Choosing moments to bound the energy of a C₁₂H₁₂ hydrocarbon with one hexagon in the extended Hubbard model

The molecule is C₁₂H₁₂, with the SMILES C=CC1=C(C=C)C(=C)C=CC1=C. Its 12 carbons, numbered in that order, have one π orbital each, and the 12 bonds are 1–2–3–4–5–6, 7–8, 9–10–11–12, 3–11, 4–7 and 7–9. The Hamiltonian is H = −t Σ hᵢⱼ + U Σ nᵢ↑nᵢ↓ + V Σ (nᵢ − 1)(nⱼ − 1), where hᵢⱼ = Σσ (c†ᵢσ cⱼσ + h.c.) hops along a bond. Here t = 1, U = 4 and V = 1 on the bonds, so energies are in units of t.

E₀ is the lowest energy of this finite lattice model with 12 π electrons. Which of 11 families of constraints raise a lower bound on it most?

Bounds are rounded outwards (lower ones down, upper ones up). Unless stated otherwise, gaps and percentages come from the printed numbers.

The Hückel levels are ±2.356, ±1.618, ±1.477, ±1.095, ±0.618 and ±0.262, so 12 free electrons close a shell below a gap of 0.524, at a total of −14.85. With the interaction, the best determinant found, which breaks spin symmetry with |n↑ − n↓| up to 0.83, gives E₀ ≤ −6.813, and a Lanczos vector of spin 0 over 853,776 determinants gives E₀ ≤ −8.003. Their difference, 1.190, serves as the correlation energy.

A ground state makes the matrix ⟨A†B⟩ positive semidefinite for A, B in any list of operators, and has ⟨A†(Σnᵢ − 12)⟩ = 0, so the least ⟨H⟩ under these conditions is a lower bound. The first list has 1, cᵢσ, nᵢ, nᵢ↑nᵢ↓, cᵢ↑cᵢ↓, the spins Sᵢ and their adjoints. Averaging over spin rotations, particle–hole conjugation and the symmetry (1↔6, 2↔5, 3↔4, 7↔11, 8↔12, 9↔10) leaves 171 unknown moments, and the bound is −14.854, which up to rounding is no better than dropping the interaction. No state has the optimal moments found. They make atom 2 empty, single and double with probabilities p₀ = 0.000, p₁ = 1.000 and p₂ = 0.000, for which Cauchy–Schwarz limits √(⟨h₁₂⟩² + ⟨h₂₃⟩²) to √(8p₁)(√p₀ + √p₂) = 0.00, yet they have √(1.763² + 0.901²) = 1.98.

At atom 3 the equations of motion are
  [c₃↑, H] = −c₂↑ − c₄↑ − c₁₁↑ + 4n₃↓c₃↑ + φc₃↑,
  [n₃↓c₃↑, H] = 4n₃↓c₃↑ + φn₃↓c₃↑ − (n₃↓c₂↑ − S⁻₃c₂↓ + c†₂↓c₃↑c₃↓) − (n₃↓c₄↑ − S⁻₃c₄↓ + c†₄↓c₃↑c₃↓) − (n₃↓c₁₁↑ − S⁻₃c₁₁↓ + c†₁₁↓c₃↑c₃↓),
where φ = (n₂ − 1) + (n₄ − 1) + (n₁₁ − 1) is the potential of the other atoms.
They suggest some of these 11 candidates, each taken together with adjoints, spin-rotated images and i ↔ j:
- Hubbard operators: nᵢ↓cᵢ↑ on the 12 atoms
- bond hops: c†ᵢσ cⱼσ′ on the 12 bonds
- bond pairs: cᵢσ cⱼσ′ on the 12 bonds
- spin-dressed electrons: Sᶻᵢcⱼ↑ + S⁻ᵢcⱼ↓ on the 12 bonds
- charge-dressed electrons: nᵢcⱼ↑ on the 12 bonds
- pair-dressed holes: c†ⱼ↓cᵢ↑cᵢ↓ on the 12 bonds
- exchange operators: Sᵢ·Sⱼ on the 12 bonds
- distant spin dressings: Sᶻᵢcₖ↑ + S⁻ᵢcₖ↓ on the 16 pairs i, k two bonds apart
- distant hops: c†ᵢσ cₖσ′ on the 16 pairs i, k two bonds apart
- three-site density matrices: ρ ⪰ 0 on the 16 connected triples
- stationarity conditions: ⟨[H, A†B]⟩ = 0, true of any eigenstate, for A and B of the form cᵢ↑ or nᵢ↓cᵢ↑

Each round tries every candidate left. The table gives the share of the remaining gap that it closes, and the best is kept. A row ends when its family is kept. We stop after six rounds. Figures for sets whose bounds aren't printed use unrounded values.

candidate | round 1 | round 2 | round 3 | round 4 | round 5 | round 6
Hubbard operators | 60% | 7% | 6% | 7% | 11%
bond hops | 84%
bond pairs | 37% | 9% | 6% | 1% | 4% | 2%
spin-dressed electrons | 0% | 18% | 16% | 33%
charge-dressed electrons | 55% | 0% | <0.1% | 0% | 5% | 23%
pair-dressed holes | 38% | 0.3% | 2% | 0% | 4% | 7%
exchange operators | 0% | 0% | 0% | 7% | 0.2% | 0.1%
distant spin dressings | 0% | 1% | 1% | 2% | 11% | 12%
distant hops | 0% | 24%
three-site density matrices | 68% | 17% | 19%
stationarity conditions | 0% | 0% | 6% | 13% | 5% | 4%

round | added | moments | largest block | seconds for the kept set | E₀ ≥ | gap/correlation energy
1 | bond hops | 367 | 14 | 0.3 | −9.071 | 90%
2 | distant hops | 715 | 22 | 1 | −8.813 | 68%
3 | three-site density matrices | 954 | 22 | 2.1 | −8.663 | 55%
4 | spin-dressed electrons | 1032 | 22 | 1.9 | −8.444 | 37%
5 | Hubbard operators | 1104 | 24 | 2.8 | −8.396 | 33%
6 | charge-dressed electrons | 1326 | 36 | 3.8 | −8.307 | 26%

The distant hops work together with the bond hops: they raise the bound by under 0.001 in round 1, but by 0.258 in round 2. Once the bond hops are in, the gain from three-site density matrices falls from 4.685 to 0.179. Leaving one family out of the final set multiplies its gap by 1.18 (bond hops), 1.09 (distant hops), 1.23 (three-site density matrices), 1.79 (spin-dressed electrons), 1.38 (Hubbard operators) and 1.29 (charge-dressed electrons).

Here are some uncertified moments of the optima found, beside the symmetry-averaged trial state's. Some spin correlations are left out.

moment | round 1 | round 2 | round 6 | trial state
⟨n₁↑n₁↓⟩ | 0.093 | 0.094 | 0.096 | 0.099
⟨n₂↑n₂↓⟩ | 0.117 | 0.118 | 0.128 | 0.127
⟨n₃↑n₃↓⟩ | 0.130 | 0.131 | 0.145 | 0.148
⟨n₇↑n₇↓⟩ | 0.135 | 0.137 | 0.150 | 0.151
⟨n₈↑n₈↓⟩ | 0.083 | 0.072 | 0.080 | 0.088
⟨h₁₂⟩ | 1.368 | 1.383 | 1.417 | 1.472
⟨h₂₃⟩ | 0.914 | 0.895 | 0.806 | 0.720
⟨h₃₄⟩ | 1.110 | 1.078 | 1.117 | 1.173
⟨h₃,₁₁⟩ | 0.966 | 0.919 | 0.838 | 0.764
⟨h₇₈⟩ | 1.200 | 1.134 | 1.177 | 1.260
⟨S₁·S₂⟩ | – | – | −0.483 | −0.509
⟨S₂·S₃⟩ | – | – | −0.170 | −0.131
⟨S₃·S₄⟩ | – | – | −0.297 | −0.311
⟨S₃·S₁₁⟩ | – | – | −0.164 | −0.138

The mean occupations per one-electron orbital, each rounded on its own, are:

level | round 1 | round 2 | round 6 | trial state
−2.356 | 1.949 | 1.814 | 1.923 | 1.915
−1.618 | 1.923 | 1.910 | 1.871 | 1.854
−1.477 | 1.904 | 1.914 | 1.863 | 1.858
−1.095 | 1.855 | 1.920 | 1.807 | 1.805
−0.618 | 1.761 | 1.830 | 1.724 | 1.723
−0.262 | 1.555 | 1.581 | 1.488 | 1.520
0.262 | 0.445 | 0.419 | 0.512 | 0.480
0.618 | 0.239 | 0.170 | 0.277 | 0.277
1.095 | 0.145 | 0.080 | 0.193 | 0.195
1.477 | 0.096 | 0.086 | 0.137 | 0.142
1.618 | 0.077 | 0.090 | 0.129 | 0.146
2.356 | 0.051 | 0.186 | 0.077 | 0.085

With the multipliers checked in interval arithmetic, the families kept give −8.307 ≤ E₀ ≤ −8.003. For other values of V, here is the bracket with the first list and Hubbard operators, and the share of it that one more family closes.

V | 0 | 0.5 | 2 | 4
E₀ ≤ | −6.817 | −7.362 | −9.837 | −26.717
E₀ ≥ | −7.876 | −9.120 | −15.618 | −31.651
bond hops | 3% | 44% | 76% | 80%
bond pairs | 0% | 0% | 0% | 0%
spin-dressed electrons | 54% | 26% | 3% | 3%
charge-dressed electrons | 19% | 53% | 75% | 86%
pair-dressed holes | 7% | 4% | 1% | 3%
exchange operators | 0% | 0% | 0% | 0%
distant spin dressings | 29% | 16% | 3% | 2%
distant hops | 0% | 0.1% | 2% | 2%
three-site density matrices | 25% | 45% | 59% | 78%
stationarity conditions | 0% | 0% | 0% | 0%